Squares of differential operators for a position-dependent mass

(a) On the line, with p = −i d/dx, let H = 4px²p + p² + x⁴ − 4x². Enclose E₀, the infimum of ⟨H⟩.
(b) As in (a), with H = 4px²p + p² + 3x⁴ − 4x².
(c) As in (a), with H = 4px²p + p² + 4x⁴ − 4x².

Bounds are rounded outwards (lower ones down, upper ones up). Gaps and percentages come from the rounded numbers as printed.

(a) H is real, so take ψ real. Products are reduced by parts: ∫fψψ′ = −½∫f′ψ².

The squares
  ‖x²ψ − (33/16)ψ‖² = ⟨x⁴ − (33/8)x² + 1089/256⟩
  4‖xψ′‖² = ⟨4px²p⟩
  ‖ψ′ + (9/32)xψ‖² = ⟨p² + (81/1024)x² − 9/32⟩
  (47/1024)‖xψ‖² = ⟨(47/1024)x²⟩
add up to ⟨H + 1017/256⟩, so E₀ ≥ −1017/256 > −3.973.

Mixing xψ′ into the squares does better:
  ‖x²ψ + 2xψ′ + (1/2)ψ‖² = ⟨4px²p + x⁴ − 5x² − 3/4⟩
  ‖ψ′ + xψ‖² = ⟨p² + x² − 1⟩
These add up to ⟨H − 7/4⟩, so E₀ ≥ 7/4 = 1.75.

The state e^(−x²/3) has ⟨px²p⟩ = 3/4, ⟨p²⟩ = 1/3, ⟨x⁴⟩ = 27/16 and ⟨x²⟩ = 3/4, so E₀ ≤ 3 + 1/3 + 27/16 − 3 = 97/48 < 2.021.

So 1.750 ≤ E₀ ≤ 2.021, a gap of 6.9% of the height above the least value of H's Weyl symbol (3.90). Numerically (uncertified) E₀ ≈ 1.8987. On the same scale the lower bounds −3.973 and 1.750 miss it by 151% and 3.8%, and the upper by 3.1%.

(b) The squares
  3‖x²ψ − (11/15)ψ‖² = ⟨3x⁴ − (22/5)x² + 121/75⟩
  4‖xψ′‖² = ⟨4px²p⟩
  ‖ψ′ + (3/5)xψ‖² = ⟨p² + (9/25)x² − 3/5⟩
  (1/25)‖xψ‖² = ⟨(1/25)x²⟩
add up to ⟨H + 76/75⟩, so E₀ ≥ −76/75 > −1.02.

Mixing xψ′ into the squares does better:
  3‖x²ψ + (55/48)xψ′ + (1/3)ψ‖² = ⟨(3025/768)px²p + 3x⁴ − (133/16)x² − 13/16⟩
  (47/768)‖xψ′ + (32/47)ψ‖² = ⟨(47/768)px²p − 5/376⟩
  ‖ψ′ + (33/16)xψ‖² = ⟨p² + (1089/256)x² − 33/16⟩
  (15/256)‖xψ‖² = ⟨(15/256)x²⟩
These add up to ⟨H − 543/188⟩, so E₀ ≥ 543/188 > 2.88.

The state e^(−3x²/4) has ⟨px²p⟩ = 3/4, ⟨p²⟩ = 3/4, ⟨x⁴⟩ = 1/3 and ⟨x²⟩ = 1/3, so E₀ ≤ 3 + 3/4 + 1 − 4/3 = 41/12 < 3.42.

So 2.88 ≤ E₀ ≤ 3.42, a gap of 21% of the height above the least value of H's Weyl symbol (2.55). Numerically (uncertified) E₀ ≈ 3.220. On the same scale the lower bounds −1.02 and 2.88 miss it by 166% and 13%, and the upper by 7.8%.

(c) The squares
  4‖x²ψ − (5/8)ψ‖² = ⟨4x⁴ − 5x² + 25/16⟩
  4‖xψ′‖² = ⟨4px²p⟩
  ‖ψ′ + xψ‖² = ⟨p² + x² − 1⟩
add up to ⟨H + 9/16⟩, so E₀ ≥ −9/16 > −0.57.

Mixing xψ′ into the squares does better:
  4‖x²ψ + xψ′ + (1/4)ψ‖² = ⟨4px²p + 4x⁴ − 10x² − 3/4⟩
  ‖ψ′ + (12/5)xψ‖² = ⟨p² + (144/25)x² − 12/5⟩
  (6/25)‖xψ‖² = ⟨(6/25)x²⟩
These add up to ⟨H − 63/20⟩, so E₀ ≥ 63/20 = 3.15.

The state e^(−x²) has ⟨px²p⟩ = 3/4, ⟨p²⟩ = 1, ⟨x⁴⟩ = 3/16 and ⟨x²⟩ = 1/4, so E₀ ≤ 3 + 1 + 3/4 − 1 = 15/4 = 3.75.

So 3.15 ≤ E₀ ≤ 3.75, a gap of 24% of the height above the least value of H's Weyl symbol (2.52). Numerically (uncertified) E₀ ≈ 3.520. On the same scale the lower bounds −0.57 and 3.15 miss it by 162% and 15%, and the upper by 9.1%.